Laser alignment of dichloroketene at 50 GW/cm²

Treat dichloroketene (SMILES O=C=C(Cl)Cl) as a rigid rotor with polarizabilities 10.54, 8.88 and 5.59 Å³ along its principal axes of inertia a, b and c (B3LYP/def2-SVPD), in a linearly polarized, nonresonant laser. With no angular momentum about the polarization, a state is a function of the polarization's direction n = (x, y, z) in that frame. In GHz, with L = −i n×∇ on the unit sphere, rounded rotational constants, a coupling of 0.3163 per Å³·GW/cm² and an isotropic shift dropped,

H = 3.18 L_x² + 2.93 L_y² + 1.53 L_z² − 78.3x² − 52y².

Ignoring nuclear spin, bound the ground level E, the distance δ to the lowest level that is odd under n → −n, and the alignment ⟨x²⟩. All claims are about this model, not about experiment.

Bounds, including derived ones, are rounded outwards (lower ones down, upper ones up). Percentages come from the printed numbers.

Write X = x², Y = y² and Z = z², so that X + Y + Z = 1. Since ‖(iL_x − w·yz)ψ‖² ≥ 0, L_x² ≥ w(Z − Y) − w²YZ for any real w, and cyclically for the other axes. The choices w = (−1.88, 4.53, −3.56) give

3.18 L_x² ≥ −5.9784(Z − Y) − 11.239392YZ,
2.93 L_y² ≥ 13.2729(X − Z) − 60.126237ZX,
1.53 L_z² ≥ −5.4468(Y − X) − 19.390608XY,

so H ≥ U ≈ −59.58X − 51.468Y − 19.251Z − 11.239YZ − 60.126ZX − 19.391XY. A quadratic on a triangle is lowest at a corner, or at a stationary point of an edge or of the inside. The corners give −59.580, −51.468 and −19.251, and the stationary points −61.210 at (0.835, 0, 0.165) and −61.220 at (0.709, 0.291, 0). Hence E ≥ −61.23, where the potential alone gives −78.3.

The table shows what each square is worth, with the other w's optimized again. If the w's add to zero, U is the local energy of the exponential of a quadratic form, as in Barta's method. Slack is the distance to the best upper bound below, −59.342621828, relative to the zero-point energy 19.0.

choice | bound | slack
all three free | −61.23 | 9.9%
sum zero: (−1.27, 4.6, −3.33) | −61.31 | 10%
without 3.18 L_x² | −61.56 | 12%
without 2.93 L_y² | −70.9 | 61%
without 1.53 L_z² | −64.16 | 25%

From above, |x|³ has ⟨x²⟩ = 7/9 and energy 4.46·9/5 − 78.3·7/9 − 52/9, so E ≤ −58.64, too high by 3.7% of the zero-point energy. To converge, keep the spherical harmonics of one parity up to degree J (Ritz's upper bound), and among the rest replace the potential by −78.3. That lowers H and leaves only degree J + 2 coupled, while higher degrees lie above 1.53(J + 4)(J + 5) − 78.3.

J (even, odd) | E | odd level | δ | time
0, 1 | [−75, −43] | [−67, −52] | [−24, 23] | 10 ms
2, 3 | [−61.0, −57.6] | [−59.45, −58.82] | [−1.9, 2.2] | 10 ms
4, 5 | [−59.366, −59.281] | [−59.2196, −59.2097] | [0.061, 0.157] | 20 ms
6, 7 | [−59.34276, −59.34192] | [−59.217537, −59.217472] | [0.12438, 0.12529] | 20 ms
8, 9 | [−59.3426223, −59.3426185] | [−59.21752788, −59.21752768] | [0.125090, 0.125095] | 30 ms
10, 11 | [−59.342621839, −59.342621828] | [−59.217527863, −59.217527859] | [0.125093, 0.125094] | 40 ms

This passes the three squares at J = 2. Without the laser δ would be 4.46, so it is now 0.028 of that. E is concave in the coefficient 78.3 of −x², with slope −⟨x²⟩. It is at least −58.7272 at 77.5 and −59.9606 at 79.1, and at most −59.3426 midway. So (−58.7272 + 59.3426)/0.8 ≤ ⟨x²⟩ ≤ (−59.3426 + 59.9606)/0.8, and the a axis of dichloroketene has 0.7692 ≤ ⟨x²⟩ ≤ 0.7725. The last Ritz state has means (0.771, 0.132, 0.097) for (X, Y, Z), uncertified.

Gaps and ratios use the printed bounds unless stated. Intermediate decimals and uncertified values are each rounded from full precision.